Barta bounds for the 4fσ level of FN¹⁵⁺ at R = 1.5

An electron in ℝ³ has H = −½Δ − 9/r_A − 7/r_B in atomic units, with A and B fixed 1.5 apart. With ξ = (r_A+r_B)/1.5 and η = (r_B−r_A)/1.5, 4fσ is f(ξ)g(η), where f has no node and g has 3 nodes. We enclose its energy E without any integral.

Bounds are rounded outwards (lower ones down, upper ones up). Gaps come from the printed bounds.

For E = −(8/9)p², 2r_Ar_B(H−E) acts on fg as the sum of
X = −(ξ²−1)∂² − 2ξ∂ + p²(ξ²−1) − 24ξ and Y = −(1−η²)∂² + 2η∂ + p²(1−η²) − 3η.
X's lowest eigenvalue α and Y's fourth β grow with p and cancel at 4fσ, so α + β ≥ 0 at some p proves E ≥ −(8/9)p². Barta's inequality, applied between the nodes, keeps them within the ranges of Xf/f and Yg/g for trial functions with the right numbers of nodes. These ratios have poles unless Xf and Yg vanish at the nodes.

From below, take p = 4.5, t = (ξ−1)/(ξ+1) in [0,1), and f = (ξ+1)^(1.67) e^(−4.5ξ). Then Xf/f has the term (9×2.67 − 24)ξ ≥ 0.03, and the rest is −16.7 − 2.789t, which runs from −16.700 at t = 0 to −19.489 at 1. Adding the ξ term's 0.03, α ≥ −19.46.
Put g = (η+0.85)(η−0.23)(η−0.89)exp(∫v dη) with v = ℓ + (η+0.85)(η−0.23)(η−0.89)(−0.5), where ℓ ≈ 0.340 + 2.161η − 0.091η² has the least degree that makes Yg vanish at −0.85, 0.23 and 0.89. Then Yg/g = 20.25 − 3η − 20.25η² − (1−η²)(2.598 + 1.370η + 4.946η² − 0.029η³ − 2.532η⁴ − 0.044η⁵ + 0.25η⁶) + 2η(0.253 + 2.534η + 0.044η² − 0.5η³) − (−5.276 − 2.926η − 16.663η² + 0.005η³ + 3η⁴), the last bracket coming from differentiating the factor (η+0.85)(η−0.23)(η−0.89). That is
22.927 − 0.938η − 0.865η² + 1.483η³ + 3.478η⁴ + 0.015η⁵ − 2.782η⁶ − 0.044η⁷ + 0.25η⁸,
whose turning and end values are 22.492 at η = −1, 23.185 at −0.63, 22.584 at 0.43 and 23.523 at 1. So β ≥ 22.49, α + β ≥ 3.03, and E ≥ −(8/9)(4.5)² ≥ −18.0. Here and below, coefficients are shown rounded, but each step and value uses the exact ones.

From above, take p = 3.61, and f = (ξ+1)^(2.324) e^(−3.61ξ). Then Xf/f has the term (7.22×3.324 − 24)ξ ≤ −0.00072, and the rest is −19.103 − 5.401t, which runs from −19.103 at t = 0 to −24.504 at 1. Adding the ξ term's −0.00072, α ≤ −19.10.
Put g = (η+0.818)(η−0.172)(η−0.868)exp(∫v dη) with v = ℓ + (η+0.818)(η−0.172)(η−0.868)(−0.192), where ℓ ≈ 0.366 + 1.406η − 0.127η² has the least degree that makes Yg vanish at −0.818, 0.172 and 0.868. Then Yg/g = 13.032 − 3η − 13.032η² − (1−η²)(1.658 + 0.886η + 1.739η² − 0.392η³ − 0.584η⁴ + 0.032η⁵ + 0.037η⁶) + 2η(0.342 + 1.540η − 0.084η² − 0.192η³) − (−7.569 − 3.042η − 9.799η² + 0.592η³ + 1.152η⁴)
= 18.944 − 0.159η − 0.233η² + 0.517η³ + 0.787η⁴ − 0.424η⁵ − 0.621η⁶ + 0.032η⁷ + 0.037η⁸,
whose turning and end values are 18.947 at η = −1, 18.958 at −0.89, 18.949 at −0.63, 18.964 at −0.25, 18.889 at 0.39, 18.967 at 0.83 and 18.880 at 1. So β ≤ 18.97, α + β ≤ −0.13, and E ≤ −(8/9)(3.61)² ≤ −11.58.

At p = 4.5, β's floor 22.49 becomes 19.71 with the node −0.85 at −0.9, 16.89 with the node −0.85 at −0.8, 21.60 with the node 0.23 at 0.18, 22.54 with the node 0.23 at 0.28, 13.60 with the node 0.89 at 0.84, 11.02 with the node 0.89 at 0.94 and 22.21 without the coefficient −0.5. A floor can rise here because the certificate's numbers were rounded. Without (ξ+1)^(1.67), Xf/f would fall like −15ξ and give no bound.

Tuning p, the nodes and the polynomials in the two exponents, of the listed degrees in t and η, gives these bounds on E. It starts from a fit to the finite-difference results below. The slack is how far the floors lie under α and β at the true p.
degrees | lower | upper | gap/(−E) | slack under α, β | time
0, 3 | −15.6 | −11.5 | 34% | 5, 0.3 | 0.2 s
0, 4 | −15.3 | −11.7 | 30% | 5, 0.03 | 0.2 s
1, 5 | −12.14 | −12.01 | 1.1% | 0.008, 0.01 | 0.2 s
1, 6 | −12.125 | −12.036 | 0.73% | 0.008, 0.003 | 0.2 s
2, 7 | −12.1169 | −12.1131 | 0.031% | 0.002, 0.001 | 0.2 s
3, 9 | −12.11449 | −12.11427 | 0.0018% | 1×10⁻⁵, 0.0001 | 0.3 s
4, 11 | −12.114389 | −12.114376 | 0.00011% | 2×10⁻⁶, 5×10⁻⁶ | 0.4 s

Finite differences, uncertified, give E ≈ −12.1144 and α = −β ≈ −19.27, with g vanishing at η ≈ −0.821, 0.178 and 0.870.